A spin-1 Coulomb problem with Rashba coupling, in a Zeeman field

In effective atomic units, H = ½p² + 0.4(S_xp_y − S_yp_x) − S_z − 1/r, with spin-1 matrices S. Enclose E, the lowest level with J_z = L_z + S_z = 2 and even parity in z, in the 3D continuum.

Bounds are rounded outwards (lower ones down, upper ones up). Gaps and percentages come from the printed numbers.

Without the attraction, H₀ has the lowest band ½p² − √((0.4p_y)² + (0.4p_x)² + 1²). At its minimum the spin lies along the field, and the energy is E₀ = −1.

Absorbing the coupling into a matrix gauge field costs at most (0.16 + 0.16)/2, so the diamagnetic inequality gives E ≥ −0.5 − 0.16 − 1 = −1.66. Giving 0.42p² to the attraction puts its lowest level in this sector, n = 2, at −0.125/0.84. Then the band of H₀ − 0.42p² starts at −1. Together, E ≥ −1.1489. From above, the trial function r e^(−λr) with nℓ, m, spin = 2p, 1, +1 has ⟨H⟩ = 0.5λ² − 0.5λ − 1, and λ = 0.5 gives E ≤ −1.125.

To prove E ≥ ε, show that H − ε has no negative eigenvalue. For a share t of the kinetic energy, write H − ε = [t(p² + λ²)/2 − 1/r] + W. The bracket is diagonal in the Sturmians, which are Coulomb functions with the common exponent λ and ⟨1/r⟩ = 1. Its entries are tλn − 1, with n = radial nodes + ℓ + 1, so only the first few are negative. If W ≥ 0, then W ≥ WP(PWP)⁻¹PW for any projector P (Aronszajn), and with P on a few Sturmians that leaves a finite matrix. For one function φ, with w = ⟨s, Wφ⟩ on each Sturmian s, the determinant changes sign, so that one negative eigenvalue is lifted, if ⟨φ, Wφ⟩ + Σw²/(tλn − 1) < 0. Sturmians left out of a table have w = 0.

Take t = 0.821, λ = 0.6 and ε = −1.1479. Then the band of H₀ − 0.4105p² starts at −1. That is at least ε + tλ²/2 = −1.00012, so W ≥ 0. For the single Sturmian φ with nℓ, m, spin = 2p, 1, +1,
  Wφ = [0.2148/r + 0.9679 + 0.4(S_xp_y − S_yp_x) − S_z]φ.
The table has each operator's element between s and φ at λ = 1. By scaling, w is their sum with the weights 0.9679/0.6 ≈ 1.6132, 0.4 and −1/0.6 ≈ −1.6667, plus 0.2148 for s = φ.
s (nℓ, m, spin) | overlap | S_xp_y − S_yp_x | S_z | w | tλn − 1 | w²/(tλn − 1)
2p, 1, +1 | 2 | 0 | 2 | 0.1078 | −0.0148 | −0.7852
3p, 1, +1 | −1 | 0 | −1 | 0.05350 | 0.4778 | 0.005990
3d, 2, 0 | 0 | −√2 | 0 | −0.5657 | 0.4778 | 0.6698
The last column and ⟨φ, Wφ⟩ = 0.1078 add up to −0.0016 < 0. That lifts the bracket's only negative entry, so E ≥ −1.1479.

A mixture φ = Σ c·s does better, at t = 0.79, λ = 0.6 and ε = −1.144. Then the band of H₀ − 0.395p² starts at −1. That covers ε + tλ²/2 = −1.0018. With ⟨X⟩ for ⟨s, Xφ⟩ at λ = 0.6,
  w = ⟨s, Wφ⟩ = 0.126·n·c + 0.964⟨1⟩ + 0.4⟨S_xp_y − S_yp_x⟩ − ⟨S_z⟩.
s (nℓ, m, spin) | c | ⟨1⟩ | ⟨S_xp_y − S_yp_x⟩ | ⟨S_z⟩ | w | tλn − 1 | w²/(tλn − 1)
2p, 1, +1 | 10 | 36.67 | −1.414 | 36.67 | 0.6343 | −0.052 | −7.737
3p, 1, +1 | −2 | −26.667 | 0 | −26.667 | 0.2040 | 0.422 | 0.09862
3d, 2, 0 | 1 | 5.0000 | −14.142 | 0 | −0.4588 | 0.422 | 0.4988
4p, 1, +1 | 0 | 5.2705 | 0.44721 | 5.2705 | −0.01085 | 0.896 | 1.3e-4
4d, 2, 0 | 0 | −2.0412 | 3.4641 | 0 | −0.5821 | 0.896 | 0.3782
4f, 3, −1 | 0 | 0 | −2.1213 | 0 | −0.8485 | 0.896 | 0.8035
4f, 1, +1 | 0 | 0 | −0.5477 | 0 | −0.2191 | 0.896 | 0.054
Here Σ cw = 5.476 and the last column sums to −5.904. Their total is negative, so E ≥ −1.144.

Now P takes all Sturmians with n ≤ N. The upper bound is Rayleigh–Ritz's in the same shells, with its own λ, and both are checked in interval arithmetic.
N | functions | λ | t | lower | upper | gap/binding | seconds, given λ
2 | 1 | 0.6 | 0.821 | −1.1479 | −1.125 | 0.16 | 0.01
3 | 3 | 0.55 | 0.86 | −1.1428 | −1.13991 | 0.021 | 0.009
4 | 7 | 0.8 | 0.44 | −1.14094 | −1.14027 | 0.0048 | 0.009
6 | 19 | 0.8 | 0.43 | −1.1405614 | −1.1405569 | 3.2e-5 | 0.01
8 | 37 | 0.8 | 0.43 | −1.140558430 | −1.140558360 | 5.0e-7 | 0.01
The binding energy obeys 0.140558360 ≤ E₀ − E ≤ 0.140558430, and relative gaps use its lower end. The earlier lower bounds fall short of the best upper one by 370% (diamagnetic inequality), 5.9% (shared kinetic energy), 5.2% (one-function projection) and 2.4% (mixture).

Perturbation theory from −1/8 adds −1 at first order, and −0.16 (ℓ = 2) at second order. Its total, −1.285, is below the best lower bound by 103% of the binding energy.

Keeping only the lowest angular momenta, at N = 6 and the same λ, with t searched afresh:
max ℓ | its weight in ψ at N = 8 (uncertified) | lower | upper
1 | 0.9842 | −1.183 | −1.124
2 | 0.0148 | −1.1457 | −1.14018
3 | 9.6e-4 | −1.140642 | −1.140544
4 | 1.1e-5 | −1.1405632 | −1.1405566

The best Ritz function's moments (uncertified), with the first trial's in brackets, are ⟨1/r⟩ ≈ 0.277 (0.250), ⟨r⟩ ≈ 4.49 (5.00), ⟨S_xp_y − S_yp_x⟩ ≈ −0.0860 (0) and ⟨S_z⟩ ≈ 0.985 (1.00).

Other levels, bounded the same way:
sector | level | lower | upper | level − E ≥ | ≤
J_z = 1, even in z | 1 | −1.53004 | −1.53003 | −0.38949 | −0.38947
J_z = 0, even in z | 1 | −1.15351 | −1.15350 | −0.01296 | −0.01294
J_z = −1, even in z | 1 | −1.06514 | −1.06513 | 0.07541 | 0.07543

The sector's lowest level of H + gS_z is concave in g, and its slope is the mean ⟨S_z⟩. So the chords between lower bounds at ±g and E ≤ −1.140558360 enclose that mean.
g | lower at g | lower at −g | mean ≥ | ≤
0.3 | −0.846839442 | −1.437063343 | 0.9790 | 0.9884
0.03 | −1.111021249 | −1.170121311 | 0.98457 | 0.98544
0.003 | −1.137603520 | −1.143513597 | 0.98494 | 0.98508